A sum of squares for a multi-spin Ising model in a transverse field on an infinite decorated chain of four sites per cell

Each site has a spin ½ with Pauli matrices X, Y, Z, and a string is a product of these. H is the sum of h over all shifts of the site numbers by multiples of 4. Enclose the ground-state energy per cell, e₀, for
  (a) h = 4Z₁Z₂Z₃ + 2Z₃Z₆Z₇ − X₁ − X₂ − X₃ − X₄
  (b) h = 3Z₁Z₂Z₃ + 3Z₃Z₆Z₇ − X₁ − X₂ − X₃ − X₄

Bounds are rounded outwards (lower ones down, upper ones up). Unless stated otherwise, percentages come from the rounded numbers as printed.

(a) Giving each term its own lowest eigenvalue, e₀ ≥ −10. The aim is to write the energy as a constant plus squares A†A, whose means cannot be negative. H is unchanged by shifts. Average the ground state over them, and write ≃ between operators that then have equal means. In A†A, two strings with real coefficients leave a cross term only if they commute, and a relative factor i reverses that. Take
  A₁ = 4 + Z₁Z₂Z₃ + 3Z₃Z₆Z₇ − X₃
    A₁² = 27 + 8Z₁Z₂Z₃ + 24Z₃Z₆Z₇ − 8X₃ + 6Z₁Z₂Z₆Z₇
  A₂ = 10 + Z₃Z₆Z₇ + 7Z₅Z₆Z₇ − 2X₅ − 2X₆ − X₇
    A₂² = 159 + 20Z₃Z₆Z₇ + 140Z₅Z₆Z₇ − 40X₅ − 40X₆ − 20X₇ + 14Z₃Z₅ − 4Z₃X₅Z₆Z₇ + 8X₅X₆ + 4X₅X₇ + 4X₆X₇ ≃ 159 + 20Z₃Z₆Z₇ + 140Z₁Z₂Z₃ − 40X₁ − 40X₂ − 20X₃ + 14Z₃Z₅ − 4Z₃X₅Z₆Z₇ + 8X₁X₂ + 4X₁X₃ + 4X₂X₃
  A₃ = 2Y₅Z₆Z₇ + 3Z₃Y₆Z₇ − 4Z₅Y₆Z₇ − 2iZ₃Z₅
    A₃†A₃ = 33 − 16X₅X₆ + 8Z₃X₅Z₆Z₇ − 24Z₃Z₅ ≃ 33 − 16X₁X₂ + 8Z₃X₅Z₆Z₇ − 24Z₃Z₅
  A₄ = Z₁Y₂Z₃ − 2Z₁Z₂Y₃ + 2Y₃Z₆Z₇
    A₄² = 9 − 4X₂X₃ − 8Z₁Z₂Z₆Z₇
Let W = 5A₁² + 2A₂² + A₃†A₃ + 2A₄², and compare it with the energy term by term:
operator | coefficient in W | in 80h
Z₁Z₂Z₃ | 5·8 + 2·140 = 320 | 320
Z₃Z₆Z₇ | 5·24 + 2·20 = 160 | 160
X₁ | 2·(−40) = −80 | −80
X₂ | 2·(−40) = −80 | −80
X₃ | 5·(−8) + 2·(−20) = −80 | −80
X₄ | 0 | −80
Z₁Z₂Z₆Z₇ | 5·6 + 2·(−8) = 14 | 0
Z₃Z₅ | 2·14 − 24 = 4 | 0
Z₃X₅Z₆Z₇ | 2·(−4) + 8 = 0 | 0
X₁X₂ | 2·8 − 16 = 0 | 0
X₁X₃ | 2·4 = 8 | 0
X₂X₃ | 2·4 + 2·(−4) = 0 | 0
1 | 5·27 + 2·159 + 33 + 2·9 = 504 | 0
So 80h ≃ W − 504 − 80X₄ − 14Z₁Z₂Z₆Z₇ − 4Z₃Z₅ − 8X₁X₃. As ⟨W⟩ ≥ 0 and no string's mean exceeds 1 in size, e₀ ≥ (−504 − 80 − 14 − 4 − 8)/80 = −61/8 = −7.625.

For an upper bound, take these blocks side by side (unnormalized, with Z = 1 on ↑), repeated every four sites:
  |↑↑↑⟩ + 7|↑↓↑⟩ + |↓↓↑⟩ on sites 1, 2 and 3, with ⟨X₁⟩ = ⟨X₂⟩ = 14/51, ⟨X₃⟩ = 0, ⟨Z₃⟩ = 1, ⟨Z₂Z₃⟩ = −49/51, ⟨Z₁Z₂Z₃⟩ = −47/51
  |↑⟩ + |↓⟩ on site 4, with ⟨X₄⟩ = 1
A term's mean is the product of its parts' means in the blocks. This gives ⟨h⟩ = 4·(−47/51) + 2·(−49/51) − 14/51 − 14/51 − 1 = −365/51 ≤ −7.1568.

Hence −7.625 ≤ e₀ ≤ −7.1568, a gap of 6.5% of the trial energy's depth below the spectrum's mean (at 0). A ring of 12 sites gives −7.312 (uncertified). Of the unrounded lower bound's slack in that ring, in shares rounded to add up, the squares in turn hold 21%, 18%, 19%, 7%, and the leftover terms 35%.

(b) Term by term, e₀ ≥ −10. Average as before. Take
  A₁ = 3 + 3Z₃Z₆Z₇ − X₅ + iY₅Z₆Z₇ − iZ₃Y₆Z₇
    A₁†A₁ = 21 + 18Z₃Z₆Z₇ − 6X₅ − 6Z₃X₅Z₆Z₇ − 6X₆ + 2Z₅Z₆Z₇ ≃ 21 + 18Z₃Z₆Z₇ − 6X₁ − 6Z₃X₅Z₆Z₇ − 6X₂ + 2Z₁Z₂Z₃
  A₂ = 10Z₃Z₆Z₇ + 3X₅ − 3iZ₃Z₆Y₇ + 8Z₃Z₅
    A₂†A₂ = 182 + 60Z₃X₅Z₆Z₇ − 60X₇ + 160Z₅Z₆Z₇ ≃ 182 + 60Z₃X₅Z₆Z₇ − 60X₃ + 160Z₁Z₂Z₃
Let W = 10A₁†A₁ + A₂†A₂:
operator | in W | in 60h
Z₁Z₂Z₃ | 10·2 + 160 = 180 | 180
Z₃Z₆Z₇ | 10·18 = 180 | 180
X₁ | 10·(−6) = −60 | −60
X₂ | 10·(−6) = −60 | −60
X₃ | −60 | −60
X₄ | 0 | −60
Z₃X₅Z₆Z₇ | 10·(−6) + 60 = 0 | 0
1 | 10·21 + 182 = 392 | 0
So 60h ≃ W − 392 − 60X₄. Thus e₀ ≥ (−392 − 60)/60 = −113/15 ≥ −7.5334.

For an upper bound, take these blocks side by side, repeated every four sites:
  |↑↑↑⟩ + 7|↑↓↑⟩ + |↓↓↑⟩ on sites 1, 2 and 3, with ⟨X₁⟩ = ⟨X₂⟩ = 14/51, ⟨X₃⟩ = 0, ⟨Z₃⟩ = 1, ⟨Z₂Z₃⟩ = −49/51, ⟨Z₁Z₂Z₃⟩ = −47/51
  |↑⟩ + |↓⟩ on site 4, with ⟨X₄⟩ = 1
This gives ⟨h⟩ = 3·(−47/51) + 3·(−49/51) − 14/51 − 14/51 − 1 = −367/51 ≤ −7.1960.

Hence −7.5334 ≤ e₀ ≤ −7.1960, a gap of 4.7% of the trial energy's depth below the spectrum's mean (at 0). A ring of 12 sites gives −7.335. The squares hold 35%, 65%, and the leftover terms 0%.